Local-energy lower bounds in the S sector of charges −3, −1, +3 with masses 4, 1, 2

Particles 1, 2 and 3 have charges −3, −1, +3 and masses 4, 1, 2, and move in continuous space. With ħ = 1,
H = p₁²/8 + p₂²/2 + p₃²/4 − 9/r₁ − 3/r₂ + 3/r₁₂,
where r₁ and r₂ are measured from particle 3 and p₃ = −p₁ − p₂.
The S sector has L = 0 and even parity. Its continuum starts at E∞ = −54, the 1s energy of the pair (1, 3), whose reduced mass is 4/3. Bound the bottom E₁ of its spectrum from below without knowing any higher level, with gaps relative to |E∞|.

Bounds are rounded outwards (lower ones down, upper ones up). Gaps come from the printed numbers, as does the final percentage, which is rounded up.

Barta's inequality. Take φ = exp(−S), which needn't be normalizable. Writing ψ = φf gives ⟨H⟩ = ∫ |φ|² Σᵢ|∇ᵢf|²/(2mᵢ) + ⟨Hφ/φ⟩, so E₁ is at least the infimum of the local energy Hφ/φ = V + Σᵢ(ΔᵢS − |∇ᵢS|²)/(2mᵢ). The poles of the potential V cancel if S's slope in each distance is exactly that pair's reduced mass times its attraction, here (4/3) × 9, (2/3) × 3 and −0.8 × 3. That gives S₀ = 12r₁ + 2r₂ − 2.4r₁₂ and, with θᵢ the angle at particle i,
Hφ/φ = −60.6 + 7.2 cos θ₁ + 4.8 cos θ₂ − 12 cos θ₃.
This is least on a straight line, since a stationary triangle would need all three cosines' coefficients to share a strict sign. With particle 1, 2 or 3 in the middle it is −75, −70.2 or −36.6, so E₁ ≥ −75. Dropping the repulsion and p₃² gives −166.5, which is worse. From above, 111 Hylleraas terms reach only −53.999733, so the bound is E₁ ≤ E∞ ≤ −54.000000.

Cubic corrections. Take S = S₀ + P/(ℓ² + r₁² + r₂²) with ℓ = 0.2, where the cubic P leaves those slopes unchanged wherever two particles meet. Hφ/φ is concave in P, so the best P solves a convex problem. Its terms were dropped one at a time, always the one least missed on a sample of triangles. The table admits them in the reverse order, and gives the best bound so far:
term added | E₁ ≥ | gap/|E∞|
r₁₂² | −75 | 0.39
r₂(r₁² − r₁₂²) | −70.3 | 0.30
r₁³ | −63.72 | 0.18
[r₁r₂(r₁ + r₂ − r₁₂) + r₁₂(r₁² + r₂²)/2] | −61.81 | 0.14
r₂³ | −61.13 | 0.13
r₁(r₂² − r₁₂²) | −60.61 | 0.12
r₁₂³ | −56.96 | 0.055
r₁² | −56.37 | 0.044
r₂² | −55.44 | 0.027
r₁₂(r₁² − r₂²) | −55.26 | 0.023
With all the terms, ℓ = 0.08 gives −56.77, ℓ = 0.4 gives −55.92 and ℓ = 1 gives −60.09.

Certificates. Clearing denominators turns Hφ/φ − E into a polynomial of degree 11, and its Bernstein coefficients are checked to be nonnegative on boxes of size and shape that cover all triangles, however large. With P's coefficients rounded, which can cost a little,
P = 0.33r₁₂² − r₁³ − 0.83r₂(r₁² − r₁₂²) proves E₁ ≥ −63.91;
P = 0.21r₁₂² − 2.9r₁³ − 0.29r₂³ − 0.6r₁(r₂² − r₁₂²) − 0.88r₂(r₁² − r₁₂²) + 0.8[r₁r₂(r₁ + r₂ − r₁₂) + r₁₂(r₁² + r₂²)/2] proves E₁ ≥ −60.69;
P = 0.602r₁² + 0.222r₂² + 0.0831r₁₂² − 4.08r₁³ − 1.15r₂³ − 0.81r₁₂³ − 1.67r₁(r₂² − r₁₂²) − 2.17r₂(r₁² − r₁₂²) + 2.34[r₁r₂(r₁ + r₂ − r₁₂) + r₁₂(r₁² + r₂²)/2] proves E₁ ≥ −55.44. On a few triangles, the local energy of S₀ compares as follows with that for the last P, whose three parts use the unrounded slopes:
r₁, r₂, r₁₂ | Hφ/φ for S₀ | S's three slopes | V | terms linear in S | quadratic term | Hφ/φ
0.07, 0.14, 0.07 | −75.0 | 12.4, 2.05, −1.40 | −107.143 | 129.407 | −75.832 | −53.568
0.07, 0.14, 0.21 | −36.6 | 12.6, 2.82, −0.692 | −135.7 | 159.4 | −43.7 | −20.0
0.07, 0.35, 0.42 | −36.6 | 12.1, 1.21, 0.402 | −130.0 | 132.5 | −50.8 | −48.3
0.14, 0.07, 0.07 | −70.2 | 11.0, 2.31, −1.48 | −64.3 | 80.2 | −62.9 | −47.0
0.14, 0.7, 0.7 | −56.4 | 11.8, 0.364, 0.778 | −64.3 | 63.1 | −53.0 | −54.2
0.21, 0.28, 0.35 | −52.4 | 10.2, 1.73, 0.289 | −45.0 | 37.5 | −42.0 | −49.5
0.28, 0.35, 0.07 | −75.0 | 10.2, 1.95, −1.66 | 2.1 | 7.3 | −54.3 | −44.9
0.35, 0.14, 0.28 | −63.2 | 8.13, 2.79, −0.176 | −36.43 | 47.94 | −37.86 | −26.35

What holds the cubic bound down at ℓ = 0.2. The dual optimum (uncertified) is a distribution over the triangles where Hφ/φ is least. Each row merges nearby triangles and shows the heaviest:
weight | r₁, r₂, r₁₂
58% | 0.124, 0.418, 0.477
19% | infinitely large, as 1.00 : 1.00 : ≈ 0 (flat)
13% | ≈ 0, 0.464, 0.464 (flat)
6% | 0.110, 0.110, ≈ 0 (flat)
2% | 0.056, 0.304, 0.248 (flat)
1% | infinitely large, as ≈ 0 : 1.00 : 1.00 (flat)
1% | all others

Higher degrees. Take S = S₀ + P/(ℓ² + r₁² + r₂²)ⁿ, with P of degree 2n + 1 and ℓ from a coarse scan:
n | coefficients | ℓ | E₁ ≥ | gap/|E∞| | seconds
1 | 10 | 0.2 | −55.26 | 0.023 | 2
2 | 40 | 0.3 | −54.000542 | 1.0e-5 | 20
At n = 2 the search stopped at its tolerance, 1e-5 of the energy.
So −54.000542 ≤ E₁ ≤ −54.000000. That doesn't decide whether particle 2 binds, but any binding is under 0.0011% of |E∞|.